TM gap above band 5 of a centred rectangular photonic crystal of round rods, with plane group c2mm

Light in the plane of an infinite crystal obeys −∇²E = (2πν)² εE, for the field perpendicular to the plane, where ν is 1 over the vacuum wavelength. The cell is spanned by perpendicular vectors of lengths 1 and 1.25, with the extra translation (1/2, 1/2). With centres in fractional coordinates, ε = 6 in discs of radius 0.03 centred at (0.15, 0) and (0.35, 1/2); ε = 6 in discs of radius 0.06 centred at (0.15, 0.35), (0.15, 0.65), (0.35, 0.15) and (0.35, 0.85); and ε = 1 elsewhere. Bound max ν₅(k) and min ν₆(k) over the Brillouin zone.

Bounds, including that on |k|, are rounded outwards (lower ones down, upper ones up). So are the percentages that bound gap/midgap, which come from the printed bounds on ν.

Wave vectors are listed in the reciprocal basis, so exp(2πi G·r) is periodic for integers G = (h, j) with h + j even, and |G|² = h² + 0.64j². The discs fill f = 4×π×0.03²/1.25 ≈ 0.009048 and 8×π×0.06²/1.25 ≈ 0.07238 of the cell. So ε has mean 1.407 and Fourier coefficients 5 × Σ f F S, where F = 2J₁(x)/x at x = 2π|G| × radius, and S is the mean of exp(−2πi G·r) over the centres. These are the first few, with each entry calculated from unrounded values:

G | G² | x | F | S | coefficient
(1, 1) | 1.64 | 0.24, 0.48 | 0.993, 0.971 | 0.588, −0.345 | −0.095
(0, 2) | 2.56 | 0.30, 0.60 | 0.989, 0.955 | 1, −0.309 | −0.062
(2, 0) | 4 | 0.38, 0.75 | 0.982, 0.931 | −0.309, −0.309 | −0.118
(2, 2) | 6.56 | 0.48, 0.97 | 0.971, 0.888 | −0.309, 0.095 | 0.017
(1, 3) | 6.76 | 0.49, 0.98 | 0.970, 0.885 | 0.588, 0.559 | 0.205
(3, 1) | 9.64 | 0.59, 1.17 | 0.958, 0.838 | −0.951, 0.559 | 0.128
(0, 4) | 10.24 | 0.60, 1.21 | 0.955, 0.829 | 1, −0.809 | −0.199

Write [g] for a function's matrix in the kept plane waves. Ritz's method, with [ε], gives upper bounds. By Cauchy–Schwarz, multiplication by a positive g is at least the operator that is [1/g]⁻¹ on those waves and 0 on the rest. Apply that to g = c − ε, with a constant c > 6. The omitted waves then decouple and see ε = c. So replacing [ε] by c − [1/g]⁻¹ gives lower bounds, so long as each omitted wave has |k + G|² ≥ cν².

Symmetry and time reversal leave 1/4 of the zone, a quadrilateral with corners Γ = (0, 0), (0, 1), (41/50, 0) and (9/50, 1). There |k| ≤ 0.820, so c = (least omitted |G| − 0.820)²/1.6², rounded down, serves up to ν = 1.6. Where a coarse search puts the edges:

waves | next G² | c | ν₅ at about (0.410, 0) | ν₆ at (1/2, 1/2) | time
17 | 9.64 | 2.03 | ≤ 1.247, no lower bound | ≤ 1.361, no lower bound | 4 ms
41 | 23.04 | 6.18 | [0.921, 1.215] | [0.954, 1.348] | 10 ms
131 | 66.56 | 21 | [1.177, 1.193] | [1.316, 1.335] | 40 ms
349 | 179.84 | 61.9 | [1.1878, 1.1907] | [1.3289, 1.3315] | 0.4 s

With 349 waves, the symmetry points and corners have:

k | vacuum ν² | ν₅ | ν₆
Γ | 0, 41/25 (×4), 64/25 (×2) | [1.111, 1.114] | [1.395, 1.397]
(1/2, 1/2) | 0.41 (×2), 1.69 (×2), 2.41 (×2) | [1.169, 1.173] | [1.328, 1.332]
(0, 1) | 16/25 (×2), 1 (×2), 89/25 (×4) | [1.180, 1.184] | [1.491, 1.496]
(41/50, 0) | 0.67 (×3), 1.39, 3.23 (×2) | [1.171, 1.175] | [1.473, 1.479]

The quadratic form is convex in k. So on a triangle, the top Ritz value in the centre's five lowest states is greatest at a corner, and bounds ν₅ from above. Five triangles give ν₅ ≤ 1.2641:

corners | its ν there
Γ, (0, 1), (9/100, 1/2) | 1.2557, 1.2589, 1.1194
Γ, (41/100, 0), (1/2, 1/2) | 1.1898, 1.2273, 1.2157
Γ, (1/2, 1/2), (9/50, 1) | 1.2641, 1.2334, 1.2614
(9/100, 1/2), (0, 1), (9/50, 1) | 1.1533, 1.1978, 1.1880
(41/100, 0), (41/50, 0), (1/2, 1/2) | 1.2192, 1.2070, 1.2104

For ν₆, take the lower-bound form, replace it by its tangent in k at the centre, and add a large penalty, of rank five, on its own five lowest states there. The least eigenvalue is then at most ν₆², and concave in k, so it's least at a corner. Five triangles give ν₆ ≥ 1.2145:

corners | its ν there
Γ, (0, 1), (9/100, 1/2) | 1.2145, 1.4406, 1.4089
Γ, (1/2, 1/2), (9/100, 1/2) | 1.2707, 1.2669, 1.3817
Γ, (41/50, 0), (1/2, 1/2) | 1.2302, 1.3505, 1.2784
(9/100, 1/2), (0, 1), (9/50, 1) | 1.3770, 1.4834, 1.4656
(9/100, 1/2), (1/2, 1/2), (9/50, 1) | 1.3942, 1.2605, 1.4458

Now bisect the worst cell repeatedly, each half keeping its parent's bound if that is better.

triangles | max ν₅ ≤ | min ν₆ ≥ | gap/midgap ≥ | time
2 + 2 | 1.4150 | 1.0921 | not proved | 0.2 s
5 + 5 | 1.2641 | 1.2145 | not proved | 0.6 s
20 + 20 | 1.2074 | 1.3143 | 8.4% | 2.5 s
80 + 80 | 1.1952 | 1.3289 | 10.5% | 11 s

So 1.1952 < ν < 1.3289 has no TM mode. Conversely ν₅ ≥ 1.1920 at about (0.352, 0.031) and ν₆ ≤ 1.3315 at (1/2, 1/2), which encloses both edges and limits the ratio to 11.1%. Before rounding, the cutoff's uncertainty in those two levels makes up 96% of the enclosures' combined width. Those two Ritz states hold 57% and 28% of their electric energy where ε = 6.

TE modes fill this gap: band 4 runs from below 0.961 at (0, 1) to above 1.244 at (1/2, 1/2) and band 5 runs from below 1.212 at Γ to above 1.599 at (0, 1).

With 143 waves and other sizes:

radius | max ν₅ | min ν₆
0.015, 0.045 | [1.324, 1.361] | [1.389, 1.394]
0.025, 0.055 | [1.211, 1.239] | [1.346, 1.369]
0.035, 0.065 | [1.135, 1.158] | [1.266, 1.295]
0.045, 0.075 | [1.063, 1.084] | [1.176, 1.202]

Raising ε anywhere lowers every frequency, so 1.239 < ν < 1.266 stays free of TM modes even if each radius errs independently by up to 0.005.